Certifying the spin gap of a C₈H₈ cation with one square in the Hubbard model

The neutral parent is C₈H₈, with the SMILES C=CC=CC1=CC=C1. Its eight carbons, numbered in that order, have one π orbital each, and the eight bonds are 1–2–…–8 and 5–8. The Hamiltonian is H = −t Σ hᵢⱼ + U Σ nᵢ↑nᵢ↓, where hᵢⱼ = Σσ (c†ᵢσ cⱼσ + h.c.) hops along a bond. Here t = 1 and U = 2, so energies are in units of t.

For seven π electrons in this finite lattice model, E(S) is the lowest energy with total spin S. Which spin lies lowest, and by how much?

Bounds are rounded outwards (lower ones down, upper ones up). Gaps and percentages come from the rounded numbers.

The Hückel levels are ±2.194, ±1.590, ±0.811 and 0 (twice), so seven free electrons leave an open shell, with one in the two orbitals at 0. That level is spanned by |1⟩ − |3⟩ + |5⟩ − |7⟩ and |6⟩ − |8⟩, which share no atom.

S | multiplets | free electrons | E(S) ≤ (numerical eigenvector)
1/2 | 2,352 | −9.19 | −6.849
3/2 | 1,344 | −8.38 | −6.300
5/2 | 216 | −5.98 | −4.682
7/2 | 8 | −2.19 | −2.193

The trial states suggest Δ = E(3/2) − E(1/2) ≈ 0.549, but a positive lower bound on Δ needs a lower bound on E(3/2) above −6.849. We minimize ⟨H⟩ over moments for which ⟨A†B⟩ is a positive semidefinite matrix, and verify the dual solution in interval arithmetic. The sector enters as ⟨A†Z⟩ = 0 for Z = Σnᵢ − 7 and the total Sᶻ − S and S⁺, which annihilate a multiplet's top state. Moments are averaged over the symmetry (6↔8). Rung 0 draws A and B from 1, cᵢσ, nᵢ, nᵢ↑nᵢ↓, cᵢ↑cᵢ↓ and the spins Sᵢ, and each later rung adds a family, all together with adjoints, spin-rotated images and i ↔ j.

rung | added | moments | seconds | E(1/2) ≥ | E(3/2) ≥ | Δ ≥ | Δ ≤
0 | – | 304 and 304 | 0.4 | −9.190 | −8.380 | −1.531 | 2.890
1 | nᵢ↓cᵢ↑ on the 8 atoms | 434 and 434 | 0.6 | −7.349 | −6.650 | 0.199 | 1.049
2 | Sᶻᵢcⱼ↑ + S⁻ᵢcⱼ↓ on the 8 bonds | 837 and 837 | 1.6 | −7.065 | −6.444 | 0.405 | 0.765
3 | Sᶻᵢcₖ↑ + S⁻ᵢcₖ↓ on the 7 pairs i, k two bonds apart | 1414 and 1414 | 6.5 | −6.955 | −6.400 | 0.449 | 0.655
4 | c†c and cc on all 28 pairs (the D, Q and G conditions) | 3021 and 3021 | 71 | −6.898 | −6.329 | 0.520 | 0.598
5 | nᵢcⱼ↑ on the 8 bonds | 3629 and 3629 | 91 | −6.893 | −6.325 | 0.524 | 0.593
6 | c†ⱼ↓cᵢ↑cᵢ↓ on the 8 bonds | 4401 and 4401 | 124 | −6.876 | −6.317 | 0.532 | 0.576

Rung 1 is the first to prove Δ > 0, and the last bracket is 8.0% as wide as the expected gap. For the other spins, rung 0 without the condition on S⁺ gives E(S) ≥ −5.979 for all S ≥ 5/2. So the ground state is a doublet, and these bounds put every other spin at least 0.532 higher. Here the sectors are small enough for verified Cholesky factorizations of H − E. With the numerical eigenvectors they give −6.8492 ≤ E(1/2) ≤ −6.8491 and −6.3008 ≤ E(3/2) ≤ −6.3007, so 0.5483 ≤ Δ ≤ 0.5485. The differences of each rung's two lower bounds, 0.699, 0.621, 0.555, 0.569, 0.568 and 0.559 from rung 1 on, are only estimates. At rung 3, a rotation-invariant mixture with only ⟨S²⟩ ≥ 15/4 has 677 moments and gives E(3/2) ≥ −6.968, a loss of 0.568. Keeping Sᶻ = 3/2 but dropping the condition on S⁺ gives −6.400, with no loss at these digits.

Some uncertified moments at rung 6, beside the symmetry-averaged trial states', are:

moment | S = 1/2, optimum | S = 1/2, trial | S = 3/2, optimum | S = 3/2, trial
⟨Sᶻ₁⟩ | 0.018 | 0.012 | 0.295 | 0.296
⟨Sᶻ₂⟩ | −0.001 | −0.001 | 0.036 | 0.030
⟨Sᶻ₃⟩ | 0.007 | 0.004 | 0.136 | 0.137
⟨Sᶻ₄⟩ | 0.010 | 0.011 | 0.147 | 0.148
⟨Sᶻ₅⟩ | −0.020 | −0.024 | 0.128 | 0.130
⟨Sᶻ₆⟩ | 0.267 | 0.278 | 0.275 | 0.275
⟨Sᶻ₇⟩ | −0.048 | −0.056 | 0.207 | 0.208
⟨h₁₂⟩ | 1.496 | 1.516 | 1.116 | 1.127
⟨h₂₃⟩ | 1.034 | 1.023 | 1.220 | 1.227
⟨h₃₄⟩ | 1.254 | 1.266 | 1.049 | 1.047
⟨h₄₅⟩ | 1.180 | 1.185 | 1.002 | 1.000
⟨h₅₆⟩ | 0.794 | 0.790 | 0.867 | 0.869
⟨h₆₇⟩ | 1.048 | 1.060 | 0.914 | 0.919
electrons per orbital at −1.590 | 1.933 | 1.939 | 1.927 | 1.933
electrons per orbital at −0.811 | 1.867 | 1.885 | 1.006 | 1.002
electrons per orbital at 0.000 | 0.548 | 0.536 | 0.988 | 0.991
electrons per orbital at 0.811 | 0.071 | 0.068 | 0.058 | 0.049
electrons per orbital at 1.590 | 0.048 | 0.047 | 0.051 | 0.049

For other values of U the first rungs give these lower bounds on Δ.

U | E(1/2) ≤ | E(3/2) ≤ | difference | rung 1 | rung 2 | rung 3
1 | −7.889 | −7.239 | 0.650 | 0.545 | 0.608 | 0.622
4 | −5.412 | −4.983 | 0.429 | −0.405 | 0.073 | 0.152
8 | −4.020 | −3.737 | 0.283 | −1.016 | −0.266 | −0.155
16 | −3.073 | −2.953 | 0.120 | −1.384 | −0.498 | −0.367